Low levels of a Coulomb, logarithmic and linear potential for charmonium, bounded by tangent power laws

In the continuum in three dimensions, H = −0.625∇² + V(r), in GeV and GeV⁻¹, for two quarks of mass 1.6, with V(r) = −0.25/r + 0.4 ln r + 0.1r. A level (n,ℓ) has n radial nodes and angular momentum ℓ. Bound (0,0), (0,1), (1,0), (2,0), (1,2), (0,4), (2,1), (1,3) and (3,0), with errors relative to each level's kinetic energy.

Bounds are rounded outwards (lower ones down, upper ones up). Errors and gaps come from the printed numbers.

Here V′ = 0.05(5/r² + 8/r + 2) is positive, and V″ = −0.1(5 + 4r)/r³. If V is a convex function of h(r), each tangent c + a h lies below V and bounds every level from below, by min–max. Concavity gives upper bounds. Any contact radius t is valid. The tables round the best t, and give the tangent's a and c, the level in the potential a h, and the bound that results. Errors are measured from the middle of the node count's intervals, in the last table.

For h = −1/r, rV″ + 2V′ = 0.4/r + 0.2 is positive, so V is convex in h. Then a = 0.05(5 + 8t + 2t²) and c = 0.2(2 + t + 2 ln(t)). The Coulomb levels give E ≥ c − 0.4a²/N², with N = n + ℓ + 1. This is best where t³V′ = 0.05t(5 + 8t + 2t²) equals 1.25N².
level | N | t | a | c | level of a h | lower | error
(0,0) | 1 | 1.32 | 0.9522 | 0.7751 | −0.3627 | 0.412 | 35%
(0,1) | 2 | 2.6 | 1.966 | 1.3022 | −0.3865 | 0.915 | 23%
(1,0) | 2 | 2.6 | 1.966 | 1.3022 | −0.3865 | 0.915 | 61%
(2,0) | 3 | 3.7 | 3.099 | 1.6633 | −0.4268 | 1.236 | 71%
(1,2) | 4 | 4.7 | 4.339 | 1.9590 | −0.4707 | 1.488 | 38%
(0,4) | 5 | 5.6 | 5.626 | 2.2091 | −0.5064 | 1.702 | 11%
(2,1) | 4 | 4.7 | 4.339 | 1.9590 | −0.4707 | 1.488 | 59%
(1,3) | 5 | 5.6 | 5.626 | 2.2091 | −0.5064 | 1.702 | 32%
(3,0) | 4 | 4.7 | 4.339 | 1.9590 | −0.4707 | 1.488 | 76%

For h = r², rV″ − V′ = −0.75/r² − 0.8/r − 0.1 is negative, so V is concave in h. Then a = 0.025(5 + 8t + 2t²)/t³ and c = 0.025(−15/t − 8 + 2t + 16 ln(t)). The oscillator gives E ≤ c + M√(0.625a), with M = 4n + 2ℓ + 3. This is best where t³V′ = 0.05t(5 + 8t + 2t²) equals 0.3125M².
level | M | t | a | c | level of a h | upper | error
(0,0) | 3 | 1.97 | 0.09326 | −0.0206 | 0.7243 | 0.704 | 41%
(0,1) | 5 | 3.1 | 0.041137 | 0.2866 | 0.8017 | 1.089 | 21%
(1,0) | 7 | 4.2 | 0.02493 | 0.4947 | 0.8738 | 1.369 | 42%
(2,0) | 11 | 6 | 0.014468 | 0.7542 | 1.0460 | 1.801 | 39%
(1,2) | 11 | 6 | 0.014468 | 0.7542 | 1.0460 | 1.801 | 23%
(0,4) | 11 | 6 | 0.014468 | 0.7542 | 1.0460 | 1.801 | 7.7%
(2,1) | 13 | 6.9 | 0.011828 | 0.8633 | 1.1177 | 1.981 | 32%
(1,3) | 13 | 6.9 | 0.011828 | 0.8633 | 1.1177 | 1.981 | 19%
(3,0) | 15 | 7.7 | 0.010141 | 0.9528 | 1.1942 | 2.147 | 37%

For h = r, V″ = −0.1(5 + 4r)/r³ is negative, so V is concave in h. Then a = 0.05(5/t² + 8/t + 2) and c = 0.1(−5/t − 4 + 4 ln(t)). By scaling, E ≤ c + 0.625ε(1.6a)^(2/3), where ε is a node-count bound for −∇² + r.
level | ε | t | a | c | level of a h | upper | error
(0,0) | 2.3382 | 1.81 | 0.39730 | −0.4389 | 1.0804 | 0.642 | 25%
(0,1) | 3.3613 | 3 | 0.26111 | −0.1272 | 1.1740 | 1.047 | 10%
(1,0) | 4.088 | 3.9 | 0.21900 | 0.0162 | 1.2699 | 1.287 | 24%
(2,0) | 5.5206 | 5.6 | 0.17940 | 0.1998 | 1.5014 | 1.702 | 20%
(1,2) | 5.6298 | 5.7 | 0.17787 | 0.2085 | 1.5224 | 1.731 | 9.6%
(0,4) | 5.7945 | 5.9 | 0.17498 | 0.2252 | 1.5499 | 1.776 | 2.9%
(2,1) | 6.2077 | 6.4 | 0.16860 | 0.2644 | 1.6198 | 1.885 | 14%
(1,3) | 6.3322 | 6.6 | 0.166345 | 0.2791 | 1.6375 | 1.917 | 7.2%
(3,0) | 6.7868 | 7.1 | 0.161297 | 0.31362 | 1.71940 | 2.034 | 18%

A validated node count gives the true levels. They are shown with the gap between the best bounds above, the uncertified kinetic energy and mean radius, and the local power 1 + rV″/V′ there:
level | E between | envelope gap | ⟨T⟩ | ⟨r⟩ | power
(0,0) | 0.5464 and 0.5465 | 60% | 0.385 | 1.77 | 0.05
(0,1) | 1.0065 and 1.0066 | 33% | 0.398 | 2.98 | 0.27
(1,0) | 1.1825 and 1.1826 | 84% | 0.442 | 3.77 | 0.37
(2,0) | 1.5987 and 1.5988 | 91% | 0.514 | 5.49 | 0.51
(1,2) | 1.6816 and 1.6817 | 47% | 0.512 | 5.69 | 0.52
(0,4) | 1.7611 and 1.7612 | 14% | 0.518 | 5.90 | 0.53
(2,1) | 1.8085 and 1.8086 | 73% | 0.547 | 6.36 | 0.55
(1,3) | 1.8776 and 1.8777 | 39% | 0.550 | 6.54 | 0.56
(3,0) | 1.9319 and 1.9320 | 94% | 0.583 | 7.02 | 0.59

Of the eight steps between these levels in order of energy, the envelopes prove (0,0) < (0,1). Convexity in −1/r itself (Baumgartner–Grosse–Martin) puts (1,0) above (0,1), (2,1) above (1,2), (1,3) above (0,4) and (3,0) above (2,1), in fact by 0.18, 0.13, 0.12 and 0.12. Concavity in r² puts (2,0) below (1,2), (1,2) below (0,4) and (2,1) below (1,3), in fact by 0.083, 0.080 and 0.069.